When do the charges 1 and −1 bind the state (0,2,4)?

An electron in ℝ³ has H = −½Δ − 1/r_A + 1/r_B in atomic units, with A and B fixed R apart. In ξ = (r_A+r_B)/R and η = (r_B−r_A)/R, that state has axial angular momentum m = 4, no node in ξ and 2 nodes in η. We enclose the critical distance R* beyond which its energy E is negative.

Bounds are rounded outwards (lower ones down, upper ones up). Gaps and percentages come from the printed bounds, and the last table's shares are rounded down.

Far apart it is A's n = 7 parabolic state with n₁ = 0 and n₂ = 2, and E ≈ −1/98 + 1/R + 21/R², whose first two terms cancel at R = 98. By scaling, a level once bound stays so as R grows. At zero energy, 2r_Ar_B·H splits into X = −∂(ξ²−1)∂ + 16/(ξ²−1) and Y = −∂(1−η²)∂ + 16/(1−η²) − 2Rη. X is the hyperbolic plane's Laplacian, with the spectrum [¼, ∞). So there are infinitely many levels with 2 η nodes if Y's third eigenvalue β is under −¼, and none otherwise.
On series Σ (2l+1)uₗPₗ⁽⁴⁾(η) of associated Legendre functions, Y has the form Σ C(l+4,8)[(2l+1)(l²+l−2R)uₗ² + 2R(l+5)(uₗ−uₗ₊₁)²], C being a binomial. Dropping squares lowers every eigenvalue, setting coefficients to zero raises it, and the negative pivots of Gaussian elimination count a form's negative eigenvalues. Forms are shown rounded, but their pivots come from the exact ones.

Take R = 76, and drop the squares that reach l ≥ 16. Y + 0.25 leaves a tail ≥ 120 and this matrix:
l | diagonal | to l+1 | pivot
4 | 182.3 | −1368 | 182
5 | 2995 | −13680 | −7274
6 | 24716 | −75240 | 50445
7 | 139219 | −300960 | 26996
8 | 607984 | −978120 | −2.75×10⁶
9 | 2.207×10⁶ | −2738736 | 2.56×10⁶
10 | 6.953×10⁶ | −6846840 | 4.02×10⁶
11 | 1.957×10⁷ | −15649920 | 7.90×10⁶
12 | 5.027×10⁷ | −33256080 | 1.93×10⁷
13 | 1.196×10⁸ | −66512160 | 6.23×10⁷
14 | 2.668×10⁸ | −126373104 | 1.96×10⁸
15 | 3.331×10⁸ | – | 2.52×10⁸
With 2 negative pivots, β ≥ −0.25, so R* ≥ 76.

Take R = 79, and zero the coefficients with l ≥ 16. Y + 0.25 leaves this matrix:
l | diagonal | to l+1 | pivot
4 | 182.3 | −1422 | 182
5 | 2995 | −14220 | −8100
6 | 24716 | −78210 | 49679
7 | 139219 | −312840 | 16093
8 | 607984 | −1016730 | −5.47×10⁶
9 | 2.207×10⁶ | −2846844 | 2.40×10⁶
10 | 6.953×10⁶ | −7117110 | 3.57×10⁶
11 | 1.957×10⁷ | −16267680 | 5.38×10⁶
12 | 5.027×10⁷ | −34568820 | 1.12×10⁶
13 | 1.196×10⁸ | −69137640 | −9.44×10⁸
14 | 2.668×10⁸ | −131361516 | 2.72×10⁸
15 | 5.629×10⁸ | – | 4.99×10⁸
With 3 negative pivots, β < −0.25, so R* < 79.

With R tuned, longer cuts close in on R*:
Legendre terms | R* ≥ | R* < | gap/R* | time
4 | 38.5 | none | – | 4 ms
6 | 55 | 147 | 118% | 4 ms
8 | 64.9 | 83.3 | 24% | 4 ms
10 | 75.6 | 78.0 | 3.1% | 6 ms
12 | 77.625 | 77.661 | 0.046% | 6 ms
14 | 77.65575 | 77.65594 | 0.00024% | 5 ms
16 | 77.6559114 | 77.6559119 | 6.4×10⁻⁷% | 6 ms
The estimate 98 was 26% too large. Only the dipole moment matters, so for any pair ±q its critical value is between 197.3 and 197.4 debye, at 2.541746 debye to the atomic unit.

Past 77.7, separation at E < 0 encloses the energy:
R | E | share of −1/98, at least | large-R series
85 | [−6.87×10⁻⁵, −6.86×10⁻⁵] | 0.67% | 0.00447
100 | [−0.000661, −0.000660] | 6.4% | 0.00190
120 | [−0.00174, −0.00173] | 16% | −0.000412
160 | [−0.00360, −0.00359] | 35% | −0.00313
230 | [−0.00559, −0.00558] | 54% | −0.00546
390 | [−0.00753, −0.00752] | 73% | −0.00750